A renormalized lower bound for a spin-½ chain with XIZ, XZ, X and Z terms

Each site n ∈ ℤ has a spin ½, with Pauli matrices Xₙ, Yₙ, Zₙ, and

H = Σₙ [−XₙZₙ₊₂ + 0.5 XₙZₙ₊₁ + 2 Xₙ + 1.5 Zₙ].

Bound the ground-state energy per site, e, by consistent marginals that a matrix-product tensor compresses.

Bounds are rounded outwards (lower ones down, upper ones up). Gaps come from the printed numbers.

Take the matrix-product state with A(↑) = [[−12, −4], [−4, 7]] and A(↓) = [[25, −2], [−2, −15]]. On the entries 11, 12, 22 of a symmetric M, its transfer map M → ΣAMAᵀ is [[769, −4, 20], [−2, −439, 2], [20, 4, 274]], with leading eigenvalue 769.81. Contracting with the fixed point [[0.961, −0.002], [−0.002, 0.039]] (shown rounded) on both sides gives ⟨XₙZₙ₊₂⟩ = 0.4984, ⟨XₙZₙ₊₁⟩ = 0.4614, ⟨Xₙ⟩ = −0.7763 and ⟨Zₙ⟩ = −0.6237, so e ≤ −2.7558. Bond dimension χ = 16 gives e ≤ −2.770547. The best product state found has −2.742827, which puts the correlation energy at about 0.027720. Gaps to −2.770547, in brackets below, are fractions of that.

Minimizing the energy over density matrices of a window whose left and right marginals agree gives e ≥ −2.808 on 3 sites (135%), −2.805 on 4 (124%), −2.7735 on 5 (11%), −2.7727 on 6 (7.8%) and −2.77089 on 7 (1.2%), the last in 3 s.

Beyond six sites, keep only ω = (1⊗W⊗1)ρ(1⊗W⊗1)ᵀ, of side 4χ², where W sends the inner spins to the product of their matrices: ↑↑ → [[160, 20], [20, 65]], ↑↓ → [[−292, 84], [−114, −97]], ↓↑ → [[−292, −114], [84, −97]], ↓↓ → [[629, −20], [−20, 229]], and so on. If R and L multiply in one more spin's matrix on the right and on the left, the next length's ω′ ⪰ 0 has tr_right ω′ = (1⊗R)ω(1⊗R)ᵀ and tr_left ω′ = (L⊗1)ω(L⊗1)ᵀ. The true state meets all these conditions whatever the tensor, so each entry below is a lower bound on e. A column ends when it stalls, closes the gap or grows costly.

sites | side of ρ | the tensor above | a χ = 3 tensor with energy −2.77044 | a χ = 4 tensor with energy −2.770544
8 | 256 | −2.7721 (5.6%), 0.3 s | −2.77076 (0.77%), 0.7 s | −2.77076 (0.77%), 3 s
12 | 4096 | −2.7721 (5.6%), 0.4 s | −2.770552 (0.018%), 2 s | −2.770552 (0.018%), 15 s
16 | 65536 | not run | −2.770549 (0.0072%), 3 s | −2.770549 (0.0072%), 30 s

Compression leaves a gap of 0.000002 at best in this table, 172 times smaller than the 0.000343 of seven full sites. A random χ = 2 tensor gives −2.7721 (5.6%) on 12 sites. Altogether −2.770549 ≤ e ≤ −2.770547. The lower bound comes from the table's entry for 16 sites and χ = 4, and the upper from the state with χ = 16, by separate certificates that are not printed.

uncertified mean | optimum on 16 sites, χ = 4 | a trial state of large χ
XₙZₙ₊₂ | 0.5328 | 0.5328
XₙZₙ₊₁ | 0.4667 | 0.4667
Xₙ | −0.7632 | −0.7632
Zₙ | −0.6298 | −0.6298